A four-state model of the dipole moment μ_z of sulfuryl chloride, bounded by hand

Sulfuryl chloride, Cl₂O₂S, has the SMILES ClS(Cl)(=O)=O, whose order numbers its heavy atoms. The conformer taken has these (x, y, z) in Å and their images under x → −x and y → −y: Cl1 (0, 1.56, 1.04), S2 (0, 0, −0.23), O4 (1.25, 0, −0.92). Take the Coulomb Hamiltonian Ĥ of 8 electrons (58 more are frozen) in 7 orbitals: 8b₂² 9b₂² 7b₁² 3a₂² of Hartree–Fock (RHF) in cc-pVDZ, and the span of their 3 most occupied MP2 natural virtuals. A is the dipole moment μ_z, Σqz over all charges q, about the centre of nuclear charge (in D).

Keep only the RHF determinant Φ and the normalized parts 8b₂² → 15a₁² of ĤΦ, 8b₂ → 10b₂ of AΦ and 8b₂ 3a₂ → 15a₁ 8b₁ of ĤΦ. In that order, rounding defines a finite model. With rows separated by semicolons, the energy above Φ's, in 0.01 Eh, is
H = [0, 5, 0, 5; 5, 91, −4, 3; 0, −4, 60, −2; 5, 3, −2, 120],
and A = 2.283 + 0.1B, with
B = [0, 0, 31, 0; 0, −33, 0, 0; 31, 0, 20, 0; 0, 0, 0, −19].
Enclose ⟨B⟩ in the lowest eigenvector ψ of H, whose eigenvalue is E₀. Bounds are rounded outwards.

The bounds on s² and 2sΔ, and the second proof's energy U, are rounded up before they are used. Widths and the percentage come from the printed numbers.

Without its first row and column, H has Gershgorin discs that start at 91 − 4 − 3 = 84, 60 − 4 − 2 = 54 and 120 − 3 − 2 = 115. By interlacing, its second eigenvalue is at least β = 54. The discs of B give −33 ≤ B ≤ 51. A trial vector with mean energy U and variance σ² is within an angle of ψ whose sine s obeys s² ≤ σ²/(σ² + (β − U)²). If B has mean b and variance Δ² in it, splitting ψ along and across it gives b − 2sΔ − s²(b + 33) ≤ ⟨B⟩ ≤ b + 2sΔ + s²(51 − b).

Φ itself has U = b = 0, σ² = 5² + 5² = 50 and Δ² = 31² = 961. So s² ≤ 50/(50 + 54²) ≈ 0.0169, 2sΔ ≤ 8.07, and ⟨B⟩ lies in [−9, 9].

First-order perturbation theory gives (1, −5/91, 0/60, −5/120), and 20 times that rounds to v = (20, −1, 0, −1). Then v·v = 402, Hv = (−10, 6, 6, −23) and Bv = (0, 33, 620, 19), so U = −183/402 ≈ −0.45522, σ² = 701/402 − U² ≈ 1.5366, b = −52/402 ≈ −0.129 and Δ² = 385850/402 − b² ≈ 959.8. So s² ≤ 1.5366/(1.5366 + 54.455²) ≈ 0.000518, 2sΔ ≤ 1.42, and ⟨B⟩ lies in [−1.6, 1.4].

Correcting each entry but the first by its residual over H_ii − U gives (20, −1 − 5.5/91.5, −6/60.5, −1 + 23.5/120.5), and 5 times that rounds to v = (100, −5, 0, −4). Then v·v = 10041, Hv = (−45, 33, 28, 5) and Bv = (0, 165, 3100, 76), so U = −4685/10041 ≈ −0.466587, σ² = 3923/10041 − U² ≈ 0.17299, b = −1129/10041 ≈ −0.112 and Δ² = 9643001/10041 − b² ≈ 960.3. So s² ≤ 0.17299/(0.17299 + 54.467²) ≈ 5.84×10⁻⁵, 2sΔ ≤ 0.474, and ⟨B⟩ lies in [−0.59, 0.37].

A second proof needs no gap. If H + λB − L is positive, its mean in ψ gives λ⟨B⟩ ≥ L − E₀ ≥ L − U, with U = −0.4665 from the last v. Each L is just under the lowest eigenvalue of H + λB, found numerically, at the best of 12 round λ of each sign. For λ = 0.01 and L = −0.475 that matrix is [0.475, 5, 0.31, 5; 5, 91.145, −4, 3; 0.31, −4, 60.675, −2; 5, 3, −2, 120.285]. Eliminating from the last row up, exactly but shown rounded, leaves [0.26716, 4.8753, 0.39314; 4.8753, 91.07018, −3.95012; 0.39314, −3.95012, 60.64175], then [0.26461, 4.9009; 4.9009, 90.81287], and finally 0.26461 − 4.9009²/90.81287 ≈ 0.0001. All pivots are positive, so ⟨B⟩ ≥ (−0.475 + 0.4665)/0.01 = −0.85.

For λ = −0.01 and L = −0.4665 that matrix is [0.4665, 5, −0.31, 5; 5, 91.7965, −4, 3; −0.31, −4, 60.2665, −2; 5, 3, −2, 120.6565]. Eliminating from the last row up, exactly but shown rounded, leaves [0.2593, 4.87568, −0.22712; 4.87568, 91.72191, −3.95027; −0.22712, −3.95027, 60.23335], then [0.25844, 4.86078; 4.86078, 91.46284], and finally 0.25844 − 4.86078²/91.46284 ≈ 0.0001. All pivots are positive, so ⟨B⟩ ≤ (−0.4665 + 0.4665)/(−0.01) = 0.

The second proof's interval is 1.1 times narrower than the first proof's best. Together they put ⟨B⟩ in [−0.59, 0], and this model's ⟨A⟩ in [2.224, 2.283] D. Diagonalization (uncertified) gives E₀ = −0.4690, a second eigenvalue of 59.5 against β = 54, and ⟨B⟩ = −0.425, of whose size the width is 139%. With all ¹A₁ states of these orbitals, ⟨A⟩ would be 2.25; the bounds cover neither the truncation nor the rounding.